Using the spin of an open shell in a 2-RDM bound: the valence electrons of the germyl radical with the three bonds at Ge in one plane

The germyl radical (GeH₃, SMILES [GeH3]), with the three bonds at Ge in one plane. Bond lengths in Å: Ge–H2, Ge–H3, Ge–H4 1.54. We keep 7 electrons in 7 localized ROHF/def2-SVP orbitals of the doublet, and freeze the other 28. Filled in the mean field: 1 = σ(Ge–H2), 2 = σ(Ge–H3), 3 = σ(Ge–H4). Half filled: 4 = p(Ge). Empty: 5 = σ*(Ge–H2), 6 = σ*(Ge–H3), 7 = σ*(Ge–H4).

H = Σ h_pq E_pq + ½ Σ (pq|rs)(E_pq E_rs − δ_qr E_ps), where E_pq = a_p†a_q + b_p†b_q, and a and b annihilate up and down electrons. Our bounds are for this finite model, defined by these rounded integrals, with h_pq = h_qp, (pq|rs) = (qp|rs) = (rs|pq) and all others zero. Repulsion integrals under 15 were replaced by their mean field. All energies are in millihartree.
h11 = −2434, h22 = −2433, h33 = −2434, h44 = −2022, h55 = −1858, h66 = −1858, h77 = −1858, h12 = −74, h13 = −74, h15 = −118, h16 = −78, h17 = −78, h23 = −74, h25 = −78, h26 = −118, h27 = −78, h35 = −78, h36 = −78, h37 = −118, h56 = −65, h57 = −65, h67 = −65
(11|11) = 555, (11|22) = 256, (11|33) = 256, (11|44) = 303, (11|55) = 484, (11|66) = 278, (11|77) = 278, (22|22) = 555, (22|33) = 256, (22|44) = 303, (22|55) = 278, (22|66) = 484, (22|77) = 278, (33|33) = 555, (33|44) = 303, (33|55) = 278, (33|66) = 278, (33|77) = 484, (44|44) = 340, (44|55) = 302, (44|66) = 302, (44|77) = 302, (55|55) = 464, (55|66) = 289, (55|77) = 289, (66|66) = 464, (66|77) = 289, (77|77) = 464
(14|14) = 24, (15|15) = 115, (16|16) = 17, (17|17) = 17, (24|24) = 24, (25|25) = 17, (26|26) = 115, (27|27) = 17, (34|34) = 24, (35|35) = 17, (36|36) = 17, (37|37) = 115, (45|45) = 19, (46|46) = 19, (47|47) = 19, (56|56) = 18, (57|57) = 18, (67|67) = 18
(11|15) = −78, (11|25) = 39, (11|26) = 42, (11|35) = 39, (11|37) = 42, (11|56) = 19, (11|57) = 19, (11|67) = −32, (22|15) = 42, (22|16) = 39, (22|26) = −77, (22|36) = 39, (22|37) = 42, (22|56) = 19, (22|57) = −32, (22|67) = 19, (33|15) = 42, (33|17) = 39, (33|26) = 42, (33|27) = 39, (33|37) = −78, (33|56) = −32, (33|57) = 19, (33|67) = 19, (44|15) = 38, (44|26) = 38, (44|37) = 38, (55|15) = −75, (55|25) = 27, (55|26) = 39, (55|35) = 27, (55|37) = 39, (55|67) = −18, (66|15) = 39, (66|16) = 27, (66|26) = −75, (66|36) = 27, (66|37) = 39, (66|57) = −18, (77|15) = 39, (77|17) = 27, (77|26) = 39, (77|27) = 27, (77|37) = −75, (77|56) = −18
(14|45) = 19, (24|46) = 19, (34|47) = 19

How cheaply can we narrow the window on the energy E of the lowest doublet, and how much comes from its spin alone? The variational 2-RDM (two-electron reduced density matrix) lower bound, or bootstrap, is a semidefinite program. Its unknowns are the one- and two-body moments (expectation values), and it minimizes ⟨H⟩ under conditions that the true state meets. The moments that it finds, the minimizer, need not be those of any state. They can be taken real, and averaged over spin rotations and the changes of orbitals' signs that leave H unchanged. For an open shell, averaging over rotations makes the program smaller but the bound weaker. We start with the sum rules ⟨N⟩ = 7, ⟨E_pq N⟩ = 7⟨E_pq⟩ and ⟨S²⟩ = ¾, and with ⟨O†O⟩ ≥ 0 for every O that removes two electrons (the P condition), adds two (Q) or moves one (G). Our plan from the start is to take the state with Sz = S in place of the average over rotations. In the first step we compare that with some cheap conditions, and then we set a target for the gap. At each later step we try further conditions, going on to larger ones, up to a limit, if none gains much. We shortlist them by their results, and from that list keep the cheapest that meets the target, or else the cheapest that gains at least three quarters as much as the best.

For orbital 1, say, α1 = a1†a1, β1 = b1†b1, α1′ = 1 − α1, n1 = E11, m1 = 2 − n1, q1 = n1 − 1, S1 is its spin, and s1 and d1 project on single and double occupation. A configuration lists the number of electrons in each orbital. The upper bound comes from a trial state, here the lowest doublet eigenvector, at −10180.739. Its main configurations, with their weights rounded down, are 2221000 96.0%, 2021020 1.0%, 0221200 0.99%, 2201002 0.99%, 2121010 0.24%, 1221100 0.24%. Numbers are computed in floating point unless they are called proved. Proved bounds are rounded outwards. Unproved energies and gains can be off by 1 in their last digit, as we round them so that they add up. Working uses the printed numbers, an expectation value given without working uses the unrounded moments, and a 0 may be a small number rounded.

Step 1. P, Q and G give −10187.249, which leaves a gap of 6.510. We show a few of the moments, rounded, in units of 10⁻⁴. We mostly pick ones that differ a lot from the trial state's, or that a test below depends on.
moment | meaning | trial state | minimizer
d7 | σ*(Ge–H4) doubly occupied | 106 | 140
m1m2 | holes in σ(Ge–H2) times holes in σ(Ge–H3) | 8 | 152
m1m3 | holes in σ(Ge–H2) times holes in σ(Ge–H4) | 8 | 152
m2m3 | holes in σ(Ge–H3) times holes in σ(Ge–H4) | 8 | 152
E51 | an electron from σ(Ge–H2) to σ*(Ge–H2) | 0 | −3
E62 | an electron from σ(Ge–H3) to σ*(Ge–H3) | −27 | −31
E43E74 | electrons from σ(Ge–H4) to p(Ge) and from p(Ge) to σ*(Ge–H4) | −667 | −1077
Against the trial state, the minimizer changes the terms of H that move no electrons by +8.04. Among the others, it saves most on moving an electron from σ(Ge–H3) to σ*(Ge–H3) (−1.62), then an electron from σ(Ge–H2) to σ*(Ge–H2) (−1.62), then an electron from σ(Ge–H4) to σ*(Ge–H4) (−1.62).

To find the numbered tests, we scan thousands of simple inequalities and equations at the minimizer, and pick a few that it breaks, favouring short ones with a large estimated gain.

Erdahl's T2 condition is ⟨O†O + OO†⟩ ≥ 0 for any sum O of products of a creator followed by two annihilators. The three-body terms cancel.
(1) This tests the amplitude for moving an electron from σ(Ge–H4) to σ*(Ge–H4) with the T2 operators u = b7†a3a7 and v = b4†a4a7, writing (u,v) for ⟨u†v + vu†⟩.
(u,u) = ⟨α3α7β7′ + α3′α7′β7⟩ = ⟨½ n7 − d7 + ⅔ S3·S7⟩ = ½(287) − 140 + ⅔(4) ≈ 6.2
(v,v) = ⟨α4β4′α7 + α4′β4α7′⟩ = ⟨½ s4 + ⅔ S4·S7⟩ = ½(9966) + ⅔(−8) ≈ 4978
(u,v) = ⟨−a4†b7†b4a3⟩ = ⟨−⅙ E73 − ⅙ E73q4 − ⅓ E43E74⟩ = −⅙(−3) − ⅙(13) − ⅓(−1077) ≈ 357
For O = 18u − v, (O,O) = 324(6.2) + 4978 − 36(357) ≈ −5865, which is impossible. The trial state gives 3392.

T1 is like T2, but for products of three annihilators. Braces limit O to some orbitals. Three sets in braces give the orbitals for each of O's three factors. Doublet or quartet limits O to that spin.
A condition's cost is its number of Lagrange multipliers: one for an equation or inequality, and r(r + 1)/2 for each spin block with r rows, which makes 3724 for P, Q and G. Its least eigenvalue is that of its matrix at the current minimizer, in the moments' units, with a row for each distinct product of operators. Its gain is the rise in the bound when we add it and solve again.
Instead of averaging over rotations, we can take the member |ψ⟩ of the multiplet with Sz = S. Its up and down moments are then separate unknowns, the sum rules say that N↑ − 4, N↓ − 3 and S₊ = Σ a_p†b_p annihilate it, and each block has one change in Sz instead of one spin.
To search for good orbitals for a type of condition, we estimate the gains of many choices, solve with up to three of the most promising, and list the best. Other candidates may just take the orbitals of a numbered test. In all we solve with 12 conditions, and list 6.
condition | cost | least eigenvalue | gain
T2 on {3,4,7} | 423 | −79 | 1.029
quartet T1 | 630 | −21 | 0.383
T1 on {1,3,5,6,7} | 875 | −38 | 1.958
quartet T2 on {1,2,3,7}†{2,3,5,6}{1,3,5,6,7} | 1596 | −37 | 1.421
T2 on {1,2,3}†{1,2,3}{5,6,7} | 1863 | −44 | 1.568
P, Q and G for Sz = S | 10675 | – | 3.778
Taking Sz = S gains most in this table, but we put a low cap on the others' cost. Adding all of T1 instead would gain 5.389 at a cost of 6958. As planned, we take Sz = S from now on, and the gap falls to 2.732. We set a target of 0.4.

Step 2.
moment | meaning | trial state | minimizer
m1m2 | holes in σ(Ge–H2) times holes in σ(Ge–H3) | 8 | 159
m2m3 | holes in σ(Ge–H3) times holes in σ(Ge–H4) | 8 | 159
α2 − β2 | spin density of σ(Ge–H3) | 18 | 23
α4 − β4 | spin density of p(Ge) | 9899 | 9876
E51² | a pair from σ(Ge–H2) to σ*(Ge–H2) | −2010 | −2096

(2) This tests the amplitude for moving a pair from σ(Ge–H3) to σ(Ge–H4) with the T2 operators u = b3†a2b6, v = b2†a3b6 and w = b3†a2b5.
(u,u) = ⟨α2β3′β6 + α2′β3β6′⟩ = ⟨α2′ − α2′β3′ − α2′β6 + β3′β6⟩ = 127 − 40 − 117 + 39 = 9
(v,v) = ⟨β2′α3β6 + β2α3′β6′⟩ = ⟨α3′ − β2′α3′ + β2′β6 − α3′β6⟩ = 127 − 40 + 124 − 34 = 177
(w,w) = ⟨α2β3′β5 + α2′β3β5′⟩ = ⟨α2′ − α2′β3′ − α2′β5 + β3′β5⟩ = 127 − 40 − 34 + 39 = 92
(u,v) = ⟨−a3†b3†b2a2⟩ = −45
(u,w) = ⟨−b6†b5α2′ + b6†b5β3′⟩ = −12 + (−20) = −32
(v,w) = 0
For O = 4u + v + w, (O,O) = 16(9) + 177 + 92 + 8(−45) + 8(−32) + 2(0) = −203, which is impossible. The trial state gives 235. Mixing in 203/438 ≈ 46% of the trial state would repair it, so alone it can close at most that much of the gap.

We can ask that a few orbitals have a positive reduced density matrix, with only the electron numbers and spins that the other orbitals can complete. Its higher moments are new unknowns, shared with any other condition on those orbitals. Spin-resolved P, Q and G count only the part of O|ψ⟩ whose spin equals its Sz = M ≥ 0. With O′ = [S₊, O] and O″ = [S₊, O′], its squared norm is ⟨O†O⟩ − ⟨O′†O′⟩/(2M + 2) + ⟨O″†O″⟩/(2(2M + 2)(2M + 3)). The quadrupole sum rules say that all two-body operators of spin 2 have zero expectation in a doublet.
We solve with 16 conditions, and list 12.
condition | cost | least eigenvalue | gain
(2) alone | 1 | – | 0.014
T2 on {4,6} | 116 | −1.8 | 0.001
quadrupole sum rules | 231 | – | 0.170
T1 on {1}{5,6,7}{1,5,6,7} | 252 | −16 | 0.248
density matrices of all pairs | 546 | – | 0.003
T1 on {1,5,6,7} | 620 | −17 | 0.287
T2 on {2,3}†{2,3}{5,6} | 672 | −16 | 0.055
density matrices of {1,2,5}, {2,3,6} and {2,3,7} | 696 | – | 0.496
T2 on {5,6,7}†{1}{1,5,6,7} | 1020 | −17 | 0.175
spin-resolved P | 1456 | −6.4 | 0.031
spin-resolved Q | 1456 | −6.5 | 0.048
spin-resolved G | 6076 | −28 | 0.426
We keep the density matrices of {1,2,5}, {2,3,6} and {2,3,7}, and the gap falls to 2.236.

Step 3. The unit is now 10⁻⁵.
moment | meaning | trial state | minimizer
m1m3 | holes in σ(Ge–H2) times holes in σ(Ge–H4) | 77 | 1864
n6n7 | electrons in σ*(Ge–H3) times electrons in σ*(Ge–H4) | 85 | 628
α1 − β1 | spin density of σ(Ge–H2) | 168 | 223
α4 − β4 | spin density of p(Ge) | 98993 | 98750
E51² | a pair from σ(Ge–H2) to σ*(Ge–H2) | −20102 | −20841

T2′ extends T2 by letting each of its two squares add its own single annihilators, on any of the same orbitals, to O.
(3) This tests the amplitude for moving an electron from σ*(Ge–H2) to σ*(Ge–H3) with the T2′ operators u = a7†b2a6, v = a7†b2a5, w = β1′b2 and x = α6b2.
(u,u) = ⟨β2α6α7′ + β2′α6′α7⟩ = ⟨α6 − β2′α6 + β2′α7 − α6α7⟩ = 1458 − 1326 + 227 − 228 = 131
(v,v) = ⟨β2α5α7′ + β2′α5′α7⟩ = ⟨α5 − β2′α5 + β2′α7 − α5α7⟩ = 1470 − 298 + 227 − 430 = 969
(w,w) = ⟨β1′β2 + β1′β2′⟩ = ⟨β1′⟩ = 1489
(x,x) = ⟨β2α6 + β2′α6⟩ = ⟨α6⟩ = 1458
(u,v) = ⟨a6†a5 − a6†a5β2′ − a6†a5α7⟩ = 328 − 104 − (−244) = 468
(u,w) = ⟨−a7†a6β1′⟩ = 231
(u,x) = ⟨−a7†a6β2′⟩ = −107
(v,w) = ⟨−a7†a5β1′⟩ = −129
(v,x) = ⟨−a7†a5α6⟩ = 147
(w,x) = ⟨β1′α6⟩ = 344
For O = 5u − 2v − w + x, (O,O) = 25(131) + 4(969) + 1489 + 1458 − 20(468) − 10(231) + 10(−107) + 4(−129) − 4(147) − 2(344) = −4434, which is impossible. The trial state gives 6851.

(4) In a doublet, the spins of σ(Ge–H4) and σ*(Ge–H4) are correlated equally along every axis, since 3 S3z S7z − S3·S7 has spin 2, which can't couple ½ to ½.
⟨3 S3z S7z − S3·S7⟩ = ⟨−½ α3′α7 + ½ β3′α7 + ½ α3′β7 + a3†b7†b3a7 − ½ β3′β7⟩ = −½(1218) + ½(1334) + ½(1150) + (−49) − ½(1210) = −21, which is impossible.

We solve with 14 conditions, and list 10.
condition | cost | least eigenvalue | gain
(3) with any coefficients | 10 | −150 | 0.030
T2 on {2,4} | 116 | −53 | 0.007
quadrupole sum rules | 231 | – | 0.182
T1 on {1,3,5,7} | 620 | −176 | 0.357
density matrices of {1,3,5}, {1,3,7}, {3,5,7} and {5,6,7} | 928 | – | 0.551
T2 on {1,3}†{1,5}{1,3,5,6} | 1300 | −207 | 0.137
T1 on {1}{1,5,6,7}{2,3,5,6,7} | 1350 | −236 | 0.496
spin-resolved P | 1456 | −74 | 0.038
spin-resolved Q | 1456 | −34 | 0.040
spin-resolved G | 6076 | −278 | 0.391
We keep the density matrices of {1,3,5}, {1,3,7}, {3,5,7} and {5,6,7}, and the gap falls to 1.685.

Step 4.
moment | meaning | trial state | minimizer
m3q4 | holes in σ(Ge–H4) times excess electrons in p(Ge) | 0 | −63
n5n6 | electrons in σ*(Ge–H2) times electrons in σ*(Ge–H3) | 85 | 784
q4n6 | excess electrons in p(Ge) times electrons in σ*(Ge–H3) | 0 | −107
α4 − β4 | spin density of p(Ge) | 98993 | 98719
α6 − β6 | spin density of σ*(Ge–H3) | 156 | 211
Against the trial state, the minimizer changes the terms of H that move no electrons by +4.62. Among the others, it saves most on moving a pair from σ(Ge–H2) to σ*(Ge–H2) (−0.59), then a pair from σ(Ge–H3) to σ*(Ge–H3) (−0.58), then a pair from σ(Ge–H4) to σ*(Ge–H4) (−0.54).

(5) X = α4 + β4 + α6 − 1 takes integer values, so X(X − 1) ≥ 0.
⟨½X(X − 1)⟩ = ⟨1 − α4 − β4 − α6 + α4β4 + α4α6 + β4α6⟩ = 100000 − 99387 − 668 − 1449 + 68 + 1051 + 341 = −44, which is impossible. The trial state gives 0.

(6) This tests the amplitude for moving two electrons from p(Ge) to σ(Ge–H4) and σ*(Ge–H4) with the T2′ operators u = a3†a4b4, v = α4′b7 and w = β4b7.
(u,u) = ⟨α3′α4β4 + α3α4′β4′⟩ = ⟨1 − α3′ − α4 − β4 + α3′α4 + α3′β4 + α4β4⟩ = 100000 − 1246 − 99387 − 668 + 1139 + 63 + 68 = −31, which is already impossible
(v,v) = ⟨α4′β7 + α4′β7′⟩ = ⟨1 − α4⟩ = 100000 − 99387 = 613
(w,w) = ⟨β4β7 + β4β7′⟩ = ⟨β4⟩ = 668
(u,v) = ⟨a3†b7†b4a4⟩ = −21
(u,w) = ⟨−a3†b7†b4a4⟩ = 21
(v,w) = ⟨β4 − α4β4⟩ = 668 − 68 = 600
For O = 3u + v − w, (O,O) = 9(−31) + 613 + 668 + 6(−21) − 6(21) − 2(600) = −450, which is impossible. The trial state gives 0.

We solve with 29 conditions, and list 12. From a long list like this one we also drop some at random, but never the best of all.
condition | cost | least eigenvalue | gain
density matrix of {4,6} | 26 | – | 0.004
T2 on {3,4} | 116 | −30 | 0.002
(6) for every choice of orbitals | 210 | – | 0.010
quadrupole sum rules | 231 | – | 0.152
density matrix of {3,4,7} | 232 | – | 0.025
density matrices of all pairs | 546 | – | 0.007
spin-resolved P | 1456 | −37 | 0.027
spin-resolved Q | 1456 | −28 | 0.033
T1 on {1,2}{5,6,7}{2,3,5,6,7} | 3210 | −149 | 0.419
spin-resolved G | 6076 | −153 | 0.320
T1 on {1,2,4,5}{1,2,4,6,7}{1,2,5,6,7} | 8252 | −276 | 0.504
T1 on {1,2,3,5,6,7} | 8610 | −174 | 1.253
We keep T1 on {1,2,3,5,6,7}, and the gap falls to 0.432.

Step 5.
moment | meaning | trial state | minimizer
m1m2 | holes in σ(Ge–H2) times holes in σ(Ge–H3) | 77 | 415
n5n6 | electrons in σ*(Ge–H2) times electrons in σ*(Ge–H3) | 85 | 432
α1 − β1 | spin density of σ(Ge–H2) | 168 | 191
α4 − β4 | spin density of p(Ge) | 98993 | 98890
E51² | a pair from σ(Ge–H2) to σ*(Ge–H2) | −20102 | −20261

(7) In a doublet, the spins of σ(Ge–H3) and σ*(Ge–H3) are correlated equally along every axis, since 3 S2z S6z − S2·S6 has spin 2, which can't couple ½ to ½.
⟨3 S2z S6z − S2·S6⟩ = ⟨−½ α2′α6 + ½ β2′α6 + ½ α2′β6 + a2†b6†b2a6 − ½ β2′β6⟩ = −½(1117) + ½(1249) + ½(1069) + (−46) − ½(1129) = −10, which is impossible.

condition | cost | least eigenvalue | gain
T1 on {4}{4}{1,2,3,5,6,7} | 42 | −60 | 0.015
quadrupole sum rules | 231 | – | 0.089
density matrices of all pairs | 546 | – | 0.001
density matrices of {1,2,4}, {1,4,5}, {2,3,4} and {3,4,7} | 928 | – | 0.007
spin-resolved Q | 1456 | −26 | 0.004
spin-resolved P | 1456 | −0.52 | 0.001
spin-resolved G | 6076 | −113 | 0.096
T1 on {1,2,4,5,6,7} | 8610 | −64 | 0.018
We keep the quadrupole sum rules, and the gap falls to 0.343.

That meets the target. All three spin-resolved conditions and the quadrupole sum rules, in place of our additions, would leave 2.120. Leaving out each addition in turn would lose 0.006, 0.004, 1.190 and 0.089. So the density matrices of {1,3,5}, {1,3,7}, {3,5,7} and {5,6,7}, the costliest that the target can spare, could now be dropped, which would save 928 and leave a gap of 0.347. For comparison, P, Q and G for Sz = S would leave 0.378 with all of T1 at a cost of 23016, or 0.020 with all of T2′ at a cost of 276276.

For the conditions that we kept, the Lagrange multipliers write H as a constant plus terms with nonnegative expectation values (a sum-of-squares certificate, too long to print). Rounding them and the trial state, checking in exact arithmetic and rounding the result outwards proves −10181.083 ≤ E ≤ −10180.738.
Evaluating the certificate in the trial state shows where the remaining gap is, rounded so as to add up: 0.010 in P, 0.016 in Q, 0.104 in G, 0.020 in the density matrices of {1,2,5}, {2,3,6} and {2,3,7}, 0.013 in the density matrices of {1,3,5}, {1,3,7}, {3,5,7} and {5,6,7} and 0.180 in T1 on {1,2,3,5,6,7}. The other condition has under 0.001.